Ground-state bootstrap of three planar rotors with antiferromagnetic coupling

The angles φⱼ have period 2π, and nⱼ = −i ∂/∂φⱼ has no cut-off. H = 2n₁² + n₂² + n₃² + V, with
  V = −2 cos 2φ₁ + cos(φ₁ − φ₂) + cos(φ₂ − φ₃) − 4 cos 2φ₃.
Bound the ground energy E₀ on both sides.

Bounds are rounded outwards (lower ones down, upper ones up). Gaps and growth factors come from the printed numbers.

The ground state is invariant under (φ₁, φ₂, φ₃) → (−φ₁, −φ₂, −φ₃) and (φ₁, φ₂, φ₃) → (φ₁ + π, φ₂ + π, φ₃ + π). For an angle θ, write i[H, θ] = 2κm with [θ, m] = i, and V′ = i[m, V]. The stationarity of m sin tθ is the recursion 2κt⟨m cos tθ m⟩ = ⟨V′ sin tθ⟩ − ½κt³⟨cos tθ⟩. For instance, at t = 1:
  θ = 2φ₁: κ = 8, m = 0.5n₁, V′ = 2 sin 2φ₁ − 0.5 sin(φ₁ − φ₂)
    ⟨m cos θ m⟩ = (4 − 16⟨cos 2φ₁⟩ − ⟨cos(φ₁ + φ₂)⟩ − 4⟨cos 4φ₁⟩ + ⟨cos(3φ₁ − φ₂)⟩)/64
  θ = φ₁ − φ₂: κ = 3, m = (2n₁ − n₂)/3, V′ = (8 sin 2φ₁ − 3 sin(φ₁ − φ₂) + sin(φ₂ − φ₃))/3
    ⟨m cos θ m⟩ = (−3 + 8⟨cos(φ₁ + φ₂)⟩ − ⟨cos(φ₁ − φ₃)⟩ − 9⟨cos(φ₁ − φ₂)⟩ − 8⟨cos(3φ₁ − φ₂)⟩ + 3⟨cos(2φ₁ − 2φ₂)⟩ + ⟨cos(φ₁ − 2φ₂ + φ₃)⟩)/36
  θ = φ₂ − φ₃: κ = 2, m = 0.5n₂ − 0.5n₃, V′ = 0.5 sin(φ₁ − φ₂) − sin(φ₂ − φ₃) − 4 sin 2φ₃
    ⟨m cos θ m⟩ = (−2 − ⟨cos(φ₁ − φ₃)⟩ + 8⟨cos(φ₂ + φ₃)⟩ − 4⟨cos(φ₂ − φ₃)⟩ + ⟨cos(φ₁ − 2φ₂ + φ₃)⟩ + 2⟨cos(2φ₂ − 2φ₃)⟩ − 8⟨cos(φ₂ − 3φ₃)⟩)/16

For a real periodic F, H is the local energy ε = (H exp F)/exp F plus a positive form in the operators ∂ⱼ − ∂ⱼF. Take
  F = 0.18 cos 2φ₁ − 0.24 cos(φ₁ − φ₂) − 0.15 cos(φ₂ − φ₃) + 0.59 cos 2φ₃
  ∂₁F = −0.36 sin 2φ₁ + 0.24 sin(φ₁ − φ₂)
  ∂₂F = −0.24 sin(φ₁ − φ₂) + 0.15 sin(φ₂ − φ₃)
  ∂₃F = −0.15 sin(φ₂ − φ₃) − 1.18 sin 2φ₃
  ε = −0.9347 − 0.56 cos 2φ₁ + 0.1728 cos(φ₁ + φ₂) − 0.036 cos(φ₁ − φ₃) + 0.28 cos(φ₁ − φ₂) + 0.177 cos(φ₂ + φ₃) + 0.7 cos(φ₂ − φ₃) − 1.64 cos 2φ₃ + 0.1296 cos 4φ₁ − 0.1728 cos(3φ₁ − φ₂) + 0.0864 cos(2φ₁ − 2φ₂) + 0.036 cos(φ₁ − 2φ₂ + φ₃) + 0.0225 cos(2φ₂ − 2φ₃) − 0.177 cos(φ₂ − 3φ₃) + 0.6962 cos 4φ₃
A sum of squares proves ε ≥ −3.7, so E₀ ≥ −3.7. With more harmonics,
  F = 0.21 cos 2φ₁ − 0.16 cos(φ₁ − φ₂) − 0.19 cos(φ₂ + φ₃) − 0.39 cos(φ₂ − φ₃) + 0.65 cos 2φ₃ + 0.02 cos(φ₂ − 3φ₃) − 0.03 cos 4φ₃
  ε = −1.2572 − 0.32 cos 2φ₁ + 0.1344 cos(φ₁ + φ₂) − 0.0304 cos(φ₁ + φ₃) − 0.0624 cos(φ₁ − φ₃) + 0.52 cos(φ₁ − φ₂) + 0.1342 cos(φ₂ + φ₃) + 0.389 cos(φ₂ − φ₃) − 1.2128 cos 2φ₃ + 0.1764 cos 4φ₁ − 0.1344 cos(3φ₁ − φ₂) + 0.0384 cos(2φ₁ − 2φ₂) + 0.0032 cos(φ₁ − 3φ₃) + 0.0624 cos(φ₁ − 2φ₂ + φ₃) + 0.0304 cos(φ₁ − 2φ₂ − φ₃) + 0.0361 cos(2φ₂ + 2φ₃) + 0.1597 cos(2φ₂ − 2φ₃) − 0.2938 cos(φ₂ + 3φ₃) − 0.3298 cos(φ₂ − 3φ₃) + 0.3574 cos 4φ₃ − 0.0032 cos(φ₁ − 2φ₂ + 3φ₃) − 0.0312 cos(2φ₂ − 4φ₃) + 0.0228 cos(φ₂ + 5φ₃) + 0.1248 cos(φ₂ − 5φ₃) − 0.156 cos 6φ₃ + 0.002 cos(2φ₂ − 6φ₃) − 0.0072 cos(φ₂ − 7φ₃) + 0.0072 cos 8φ₃
Now ε ≥ −3.15, so E₀ ≥ −3.15.

At level L, an operator O combines products of up to L of V's exponentials, and of up to L − 1 with one nⱼ. Every state has ⟨O†O⟩ ≥ 0, and the ground state is stationary and has ⟨O†[H, O]⟩ ≥ 0 too. The least and greatest ⟨H⟩ that they allow bound E₀, by exactly checked semidefinite duals. The gap is from the lower bound to the best trial energy, relative to the energy gained from V, −E₀ ≈ 2.29.

L | operators | lower, from ⟨O†O⟩ alone | lower | upper | gap | seconds
1 | 12 | −3.28 | −2.85 | none | 0.24 | 0.1
2 | 68 | −2.383 | −2.321 | 1.04 | 0.013 | 13

Trial states give E₀ ≤ −2.20 (a product state) and E₀ ≤ −2.291 (all |nⱼ| ≤ 9). With constraints left out at level 2:

restriction | lower | distance from the best trial energy grows by
only multiples of one term's angle | −2.377 | ×2.9
⟨O†[H, O]⟩ ≥ 0 only at level 1, stationarity kept | −2.369 | ×2.6
no new operator uses φ₁ − φ₂ | −2.41 | ×4.0

The constraints bound other means too. The last two columns are uncertified.

mean of | certified at level 2, with ⟨H⟩ ≤ the trial energy | an optimum of ⟨O†O⟩ ≥ 0 at level 1 | product state
cos(φ₁ − φ₂) | [−0.53, −0.32] | −0.59 | −0.37
cos(φ₂ − φ₃) | [−0.66, −0.50] | −0.66 | −0.61
cos 2φ₁ | [0.23, 0.35] | 0.42 | 0.29
cos 2φ₃ | [0.606, 0.662] | 0.66 | 0.65

Second-order perturbation theory gives −2.667, which is provably too low. The harmonic approximation min V + ½Σω, with min V ≈ −8 and ω ≈ 1.90, 5.84, 6.02, gives −1.12, which is provably too high.